Is there a gap in a qubit chain with the moves 001 ↔ 010 and 011 ↔ 101 ↔ 110?

Each site of an infinite chain has the states |0⟩, |1⟩, and H = Σhᵢ, where hᵢ acts on 3 consecutive sites as 2P₁ + P₂ + P₃, with orthogonal projectors on
P₁: |001⟩ − |010⟩
P₂: 2|011⟩ + |101⟩ + |110⟩
P₃: the span of |100⟩, |111⟩
Bound Δ, the infimum of the positive spectrum over all finite defects and domain walls between zero-energy states.

All bounds are rounded outwards (lower ones down, upper ones up). The percentage width comes from the printed bounds, as does the percentage after “at least”, which is rounded down.

The moves conserve the count N(1). Up to period 3, the repeating pattern on which no term acts is 0.

Upper bounds. H maps a finite defect in such patterns only to other shapes and positions of it, and any positive level among these is at least Δ (z is the Bloch phase per step, tried at ±1). A search of hundreds of defects for low levels gave this example:
- …000 1 000… only hops, in steps of 1. On it H = 3 − z − z⁻¹. At z = 1 this is 1.

On 4 sites, h₁+h₂ splits the strings on which it acts into connected classes:
0001 0010 0100: [[1,−1,0], [−1,2,−1], [0,−1,2]], characteristic polynomial x³ − 5x² + 6x − 1, eigenvalues 0.198, 1.55, 3.25
0011 0101 0110 1001 1010 1100: [[10,−4,2,0,0,0], [−4,7,1,0,0,0], [2,1,5,0,2,2], [0,0,0,12,−6,0], [0,0,2,−6,7,1], [0,0,2,0,1,7]]/6, characteristic polynomial 36x⁶ − 288x⁵ + 878x⁴ − 1284x³ + 932x² − 311x + 36, eigenvalues 0.240, 0.542, 0.910, 1.45, …
0111 1011 1101 1110: [[10,2,2,0], [2,5,3,2], [2,3,2,1], [0,2,1,7]]/6, characteristic polynomial 36x⁴ − 144x³ + 177x² − 66x + 1, eigenvalues 0.0158, 0.661, 1.34, 1.98
1000: 1
1111: 2

On 5 sites, h₁+h₂+h₃ has these classes:
00001 00010 00100 01000: [[1,−1,0,0], [−1,2,−1,0], [0,−1,3,−1], [0,0,−1,2]], characteristic polynomial x⁴ − 8x³ + 20x² − 17x + 3, eigenvalues 0.236, 1.31, 2.40, 4.06
the 10 strings connected to 00011: eigenvalues 0.830, 0.865, 1, 1.12, …
the 10 strings connected to 00111: eigenvalues 0.258, 0.550, 0.743, 1.31, …
01111 10111 11011 11101 11110: [[16,2,2,0,0], [2,11,3,2,0], [2,3,6,3,2], [0,2,3,8,1], [0,0,2,1,13]]/6, characteristic polynomial 54x⁵ − 486x⁴ + 1650x³ − 2604x² + 1868x − 471, eigenvalues 0.543, 1.18, 1.95, 2.35, …
10000: 1
11111: 3

A short certificate, checked exactly, is M = 0.4{h₁,h₂} + 0.45{h₂,h₃} + 0.15{h₃,h₄} + 0.5{h₁,h₃} + 0.5{h₂,h₄} + {h₁,h₄} + ΣᵢΣ_P aᵢ(P) g(P) Pᵢ ≥ 0, where h = Σg(P) P:
projector | g | a₁, a₂, a₃, a₄ | g − Σa
P₁ | 2 | 0.3, 0.4, 0.6, 0.11 | 0.59
P₂ | 1 | −0.3, 0.3, 0.2, 0.21 | 0.59
P₃ | 1 | 0.01, 0, 0.35, 0.05 | 0.59
The anticommutators have total weight 1 at each distance up to 3, as in H², and farther terms commute and have products ≥ 0. So the translates of M add up to at most H² − 0.59H, and Δ ≥ 0.59.

Lower bounds. Let εₘ be the least nonzero level of m consecutive terms with open ends. Terms more than 2 apart commute, so their products are ≥ 0, and ‖h‖ ≤ 2. Squaring the block and adding its translates, as Knabe did, then gives Δ ≥ (mεₘ − 2² × 2)/(m − 2), which no length below makes positive. More flexibly, a semidefinite program makes Σᵢⱼhᵢhⱼ/(m − |i − j|) − γΣhᵢ/m + Y⊗1 − 1⊗Y ≥ 0 on the block, where Y acts on the excited states of m − 1 terms, within each class of strings that they connect. Over all translates Y cancels and only distant products are missing, so H² ≥ γH and Δ ≥ γ.
m | largest matrix | εₘ ≥ | in the class of | unknowns in Y | γ | seconds
3 | 10 | 0.2359 | 00001 | 39 | 0.286 | 0.06
4 | 20 | 0.2434 | 000001 | 137 | 0.999999 | 0.08
5 | 35 | 0.2448 | 0000001 | – | not run | 0.01
6 | 70 | 0.2450 | 00000001 | – | not run | 0.03
7 | 126 | 0.2451 | 000000001 | – | not run | 0.06
8 | 252 | 0.2451 | 0000000001 | – | not run | 0.2

What mattered at m = 4. Each version of that inequality is limited by a worst block state (uncertified), whose products at distance 0, 1, … add up to about the best γ, in units of its energy. With Y = 0 it has <1, 7, 55, 38% of its energy on successive terms, whereas Y forces equal shares.
version | % of its energy in the leading parts of h | products by distance | γ
Y = 0 | P₁: 78, P₃: 22 | 1.785, −2.294, 0.439, ≈0 | none
no products beyond distance 2 | P₂: 57, P₃: 39, P₁: 4 | 1.037, −0.357, −0.335 | 0.344
full | P₃: 100 | 1.000, ≈0, ≈0, ≈0 | 0.999999

So 0.999999 ≤ Δ ≤ 1, a width of under 0.001% of the upper bound. The level ε₈ ≤ 0.2452, with ≈0, ≈0, <1, <1, 2, 9, 49, 40% of its energy on successive terms, lies at least 75% below Δ: the ends put it inside the bulk gap.